Boundary terms in a cluster bound for the site-dependent Hubbard model on the ladder with decorated rungs at n = 1

Spin-½ electrons move on an infinite one-dimensional lattice with sites A, B, C, D, E and F in each cell. Each cell's bonds, with the far end's cell offset in brackets, are of three types:
  α (legs): A–D, C–F, D–A(1), F–C(1), with t = 1
  β (rungs): A–B, B–C, with t = 1.5
  γ (rungs): D–E, E–F, with t = 1.5
Coordination numbers are 3 for A, C, D and F, and 2 for B and E.

  H = −Σ_bonds t T_ij + Σ_sites (U/2) q_i²,

with T_ij = Σ_σ (c†_iσ c_jσ + h.c.) and q_i = n_i − 1. Here U = 0 on A, C and E; U = 6 on B, D and F. There is n = 1 electron per site, and e is the ground-state energy per site.

Take the cluster D0 E0 A1 B1 D1, with sites numbered 1 to 5 in that order. Sites are named by position, so B1 is site B of cell 1. Which equalities between the means of equivalent operators raise its lower bound on e most, starting from equal weights?

Bounds are rounded outwards (lower ones down, upper ones up). Gaps and percentages come from the printed numbers.

Averaging a ground state over the lattice's symmetries keeps its energy and gives equivalent terms equal means. The equivalent sites are A ~ C and D ~ F. So if a cluster operator h has the same total coefficient, for each type of term, as one cell of H, then 6e = ⟨h⟩, which is at least the lowest level λ of h over all sectors of particle number and Sᶻ. Particle–hole symmetry makes a chemical potential unnecessary. A cluster's means refer to the lowest state of h, or to a mixture if there are several. The cluster has the bonds α 13 35, β 34, γ 12. Equal weights give
  h = −2(T_13 + T_35) − 3(T_12 + T_34) + 3(q_1² + q_4² + q_5²),
and e ≥ −1.7930. The largest sector has 100 states. Some of the means that should agree are (uncertified)
  q_1² 0.392, q_5² 0.125;
  T_13 0.590, T_35 0.826.

Upper bounds come from trial states. Uncorrelated sites, filled at random so as to minimize just the on-site terms, have energy 0. A Hartree–Fock state (local spins up to 0.15, hardly any net spin) gives e ≤ −1.1697. Matrix-product states of bond dimension 16, 40 and 100 give e ≤ −1.2680, −1.3016 and −1.3101. A gap is the distance from a lower bound to −1.3101, relative to the energy 1.3101 gained over the uncorrelated sites.

If operators O₁ and O₂ are equivalent in the lattice, a multiple of O₁ − O₂ may be added to h, and the best one forces ⟨O₁⟩ = ⟨O₂⟩. We write S_i for the spin at i, X_ij = Σ_σ (c†_iσ c_jσ + h.c.)(n_i,−σ − ½), Y_ij = Σ_σ (c†_iσ c_jσ + h.c.)(n_i,−σ − n_j,−σ)² and S_ij = ½ c†_i σ c_j + h.c. (σ being the Pauli matrices). For the five types of operator whose means disagree most, among simple ones on up to three orbitals, imposing just the most violated relation gives
  q_1² T_34 − q_5² T_34, with mean 0.535: e ≥ −1.6949;
  Y_35 − Y_13, with mean 0.289: e ≥ −1.7823;
  q_1² − q_5², with mean 0.267: e ≥ −1.7252;
  q_1² T_35 − q_5² T_13, with mean 0.259: e ≥ −1.7297;
  T_35 − T_13, with mean 0.236: e ≥ −1.7877.
Each step below makes such trials and keeps the best, reoptimizing all coefficients. An arrow is a translation, and ~ another symmetry.
step | O₁ | O₂ | their sites | ⟨O₁⟩, ⟨O₂⟩ before | both after | lower bound | its rise as a share of the starting gap
1 | q_1² T_34 | q_5² T_34 | D0 A1 B1 ~ D1 A1 B1 | 0.635, 0.100 | 0.423 | −1.6949 | 20%
2 | T_35 | T_13 | A1 D1 ~ D0 A1 | 1.146, 0.570 | 0.761 | −1.6641 | 6.4%
3 | q_1² T_35 | q_5² T_13 | D0 A1 D1 ~ D1 D0 A1 | 0.256, 0.201 | 0.238 | −1.6617 | 0.5%
4 | S_4·S_5 | S_1·S_4 | B1 D1 ~ D0 B1 | 0.041, 0.010 | 0.017 | −1.6606 | 0.2%
5 | q_4² q_5² | q_1² q_4² | B1 D1 ~ D0 B1 | 0.113, 0.101 | 0.108 | −1.6590 | 0.3%
6 | X_45 | X_41 | B1 D1 ~ B1 D0 | 0.054, 0.035 | 0.043 | −1.6587 | 0.1%
7 | X_15 | X_51 | D0 D1 ~ D1 D0 | 0.019, 0.002 | 0.014 | −1.6585 | 0.04%
8 | S_3·S_14 | S_3·S_45 | A1 D0 B1 ~ A1 B1 D1 | −0.201, −0.207 | −0.204 | −1.6584 | 0.02%

Steps 1, 3, 4, 5, 6, 7 and 8 bring in operators that h did not contain. Rounded to three decimals, the final certificate adds to h
  1.576(q_1² T_34 − q_5² T_34) + 0.334(T_35 − T_13) + 0.664(q_1² T_35 − q_5² T_13) + 0.198(S_4·S_5 − S_1·S_4) + 1.548(q_4² q_5² − q_1² q_4²) + 0.333(X_45 − X_41) + 0.152(X_15 − X_51) + 0.24(S_3·S_14 − S_3·S_45).
With 0, 1, 2, … electrons the lowest levels are about 9.00, 2.84, −3.94, −7.80, −9.950, −9.950, −9.950, −7.80, −3.94, 2.84, 9.00. The proved minimum gives e ≥ −9.9501/6 ≥ −1.6584.

Optimizing the weights of H's terms imposes 2 relations and gives −1.6670. Whole families, with P_ij = c†_i↑ c†_i↓ c_j↓ c_j↑ + h.c. and R_kij = c†_k↑ c†_k↓ (c_i↓ c_j↑ + c_j↓ c_i↑) + h.c., add to that:
family | more relations | lower bound | share of that gap closed
+ X_ij | 3 | −1.6588 | 2.3%
+ q_k² S_i·S_j | 5 | −1.6599 | 2.0%
+ S_i·S_j | 2 | −1.6604 | 1.8%
+ P_ij | 2 | −1.6612 | 1.6%
+ q_k² T_ij | 3 | −1.6612 | 1.6%
+ q_i q_j | 2 | −1.6623 | 1.3%
+ q_i² q_j² | 2 | −1.6653 | 0.5%
+ Y_ij | 1 | −1.6656 | 0.4%
+ S_k·S_ij | 2 | −1.6667 | 0.1%
+ the families on up to two orbitals together | 12 | −1.6584 | 2.4%
+ the families on up to three orbitals together | 26 | −1.6582 | 2.5%
The first eight families' largest mismatches at the optimized weights are X_54 0.171 against X_14 0.032; q_3² S_4·S_5 0.001 against q_3² S_1·S_4 −0.032; S_4·S_5 0.052 against S_1·S_4 0.009; P_35 0.086 against P_13 0.062; q_1² T_34 0.482 against q_5² T_34 0.424; q_1 q_3 −0.062 against q_3 q_5 −0.086; q_3² q_5² 0.162 against q_1² q_3² 0.148; Y_35 0.508 against Y_13 0.466.
The families R_kij and q_k T_ij, with four relations in all, gain next to nothing alone and have no row. The last row took 0.2 s from a warm start, and the eight chosen relations reach 99.9% of its gain over their starting point.

The gap 0.3481 of the best bound splits among the terms of H by the difference of their uncertified means:
term | coefficient per site | mean in the bound | in the best trial state | part of the gap
q_i² on B | 0.5 | 0.3409 | 0.3227 | −0.009
q_i² on D and F | 1 | 0.3235 | 0.3043 | −0.019
T_ij on α bonds | −2/3 | 0.7490 | 0.7812 | −0.021
T_ij on β bonds | −0.5 | 1.6045 | 1.2617 | 0.171
T_ij on γ bonds | −0.5 | 1.7010 | 1.2484 | 0.226

Result: −1.6582 ≤ e ≤ −1.3101, a gap of 27%. The lower bound comes from adding the families on up to three orbitals together, by a separate certificate that is not shown. The best mean-field energy found, −1.1697, is too high by 0.1404 to 0.4885.